Barta bounds for the 4pσ level of LiH³⁺ at R = 6

An electron in ℝ³ has H = −½Δ − 3/r_A − 1/r_B in atomic units, with A and B fixed 6 apart. With ξ = (r_A+r_B)/6 and η = (r_B−r_A)/6, 4pσ is f(ξ)g(η), where f has 2 nodes and g has one node. We enclose its energy E without any integral.

Bounds are rounded outwards (lower ones down, upper ones up). Gaps come from the printed bounds.

For E = −(1/18)p², 2r_Ar_B(H−E) acts on fg as the sum of
X = −(ξ²−1)∂² − 2ξ∂ + p²(ξ²−1) − 24ξ and Y = −(1−η²)∂² + 2η∂ + p²(1−η²) − 12η.
X's third eigenvalue α and Y's second β grow with p and cancel at 4pσ, so α + β ≥ 0 at some p proves E ≥ −(1/18)p². Barta's inequality, applied between the nodes, keeps them within the ranges of Xf/f and Yg/g for trial functions with the right numbers of nodes. These ratios have poles unless Xf and Yg vanish at the nodes.

From below, take p = 2.68, t = (ξ−1)/(ξ+1) in [0,1), and f = (ξ+1)^(3.478) e^(−2.68ξ)h(t). Then Xf/f has the term (5.36×4.478 − 24)ξ ≥ 0.00208, and the rest is −22.1201 − 12.0965t − [t(1−t)²h″ + (1 − 5.764t − 5.956t²)h′]/h. Put h = (t−0.0749)(t−0.306)exp(∫v dt) with v ≈ 0.1547 + 0.0045t, which makes Xf vanish at 0.0749 and 0.306. That makes the rest
−5.6557 − 0.2181t + 0.4171t² − 0.0168t³ − 0.0014t⁴ − (2×10⁻⁵)t⁵,
whose turning and end values are −5.6557 at t = 0, −5.6845 at 0.27 and −5.4749 at 1. Adding the ξ term's 0.00208, α ≥ −5.683.
Put g = (η−0.837)exp(∫v dη) with v = ℓ + (η−0.837)(−0.074), where ℓ ≈ 2.7953 has the least degree that makes Yg vanish at 0.837. Then Yg/g = 7.1824 − 12η − 7.1824η² − (1−η²)(8.0898 − 0.4229η + 0.0055η²) + 2η(2.8572 − 0.074η) − (−6.8273 − 5.5906η + 0.148η²), the last bracket coming from differentiating the factor (η−0.837). That is
5.9199 − 0.2720η + 0.6059η² − 0.4229η³ + 0.0055η⁴,
whose turning and end values are 7.2263 at η = −1, 5.8809 at 0.36, 5.8842 at 0.61 and 5.8364 at 1. So β ≥ 5.836, α + β ≥ 0.153, and E ≥ −(1/18)(2.68)² ≥ −0.3991. Here and below, coefficients are shown rounded, but each step and value uses the exact ones.

From above, take p = 2.63, and f = (ξ+1)^(3.562) e^(−2.63ξ)h(t). Then Xf/f has the term (5.26×4.562 − 24)ξ ≤ −0.00388, and the rest is −22.298 − 12.688t − [t(1−t)²h″ + (1 − 5.396t − 6.124t²)h′]/h. Put h = (t−0.0784)(t−0.3146)exp(∫v dt) with v ≈ 0.187 − 0.031t, which makes Xf vanish at 0.0784 and 0.3146. That makes the rest
−6.551 + 0.019t + 0.031t² − 0.093t³ + 0.013t⁴ − 0.0009t⁵,
whose turning and end values are −6.551 at t = 0, −6.544 at 0.42 and −6.582 at 1. Adding the ξ term's −0.00388, α ≤ −6.54.
Put g = (η−0.834)exp(∫v dη) with v = ℓ + (η−0.834)(−0.403), where ℓ ≈ 2.739 has the least degree that makes Yg vanish at 0.834. Then Yg/g = 6.917 − 12η − 6.917η² − (1−η²)(9.056 − 2.479η + 0.162η²) + 2η(3.076 − 0.403η) − (−7.375 − 5.479η + 0.806η²)
= 5.236 + 2.109η + 0.365η² − 2.479η³ + 0.162η⁴,
whose turning and end values are 6.133 at η = −1, 4.591 at −0.48, 6.119 at 0.60 and 5.393 at 1. So β ≤ 6.14, α + β ≤ −0.4, and E ≤ −(1/18)(2.63)² ≤ −0.384.

At p = 2.68, α's floor −5.683 becomes −9.13 with the node 0.0749 at 0.0649, −50.32 with the node 0.0749 at 0.0849, −34.52 with the node 0.306 at 0.296 and −7.35 with the node 0.306 at 0.316. At p = 2.68, β's floor 5.836 becomes 1.49 with the node 0.837 at 0.787, −1.77 with the node 0.837 at 0.887 and 5.78 without the coefficient −0.074. Without (ξ+1)^(3.478), Xf/f would fall like −18.64ξ and give no bound.

Tuning p, the nodes and the polynomials in the two exponents, of the listed degrees in t and η, gives these bounds on E. It starts from a fit to the finite-difference results below. The slack is how far the floors lie under α and β at the true p.
degrees | lower | upper | gap/(−E) | slack under α, β | time
2, 1 | −0.398 | −0.375 | 5.8% | 0.001, 0.1 | 0.1 s
2, 2 | −0.3962 | −0.3904 | 1.5% | 0.001, 0.03 | 0.1 s
3, 3 | −0.3960 | −0.3947 | 0.33% | 7×10⁻⁶, 0.01 | 0.1 s
3, 4 | −0.39584 | −0.39547 | 0.093% | 7×10⁻⁶, 0.003 | 0.1 s
4, 5 | −0.395808 | −0.395712 | 0.024% | <10⁻⁶, 0.001 | 0.1 s
5, 7 | −0.395792 | −0.395779 | 0.0033% | <10⁻⁶, 0.0002 | 0.3 s
6, 9 | −0.3957885 | −0.3957867 | 0.00045% | <10⁻⁶, 4×10⁻⁵ | 0.3 s

Finite differences, uncertified, give E ≈ −0.395788 and α = −β ≈ −5.858, with f vanishing at t ≈ 0.076 and 0.308 and g vanishing at η ≈ 0.837.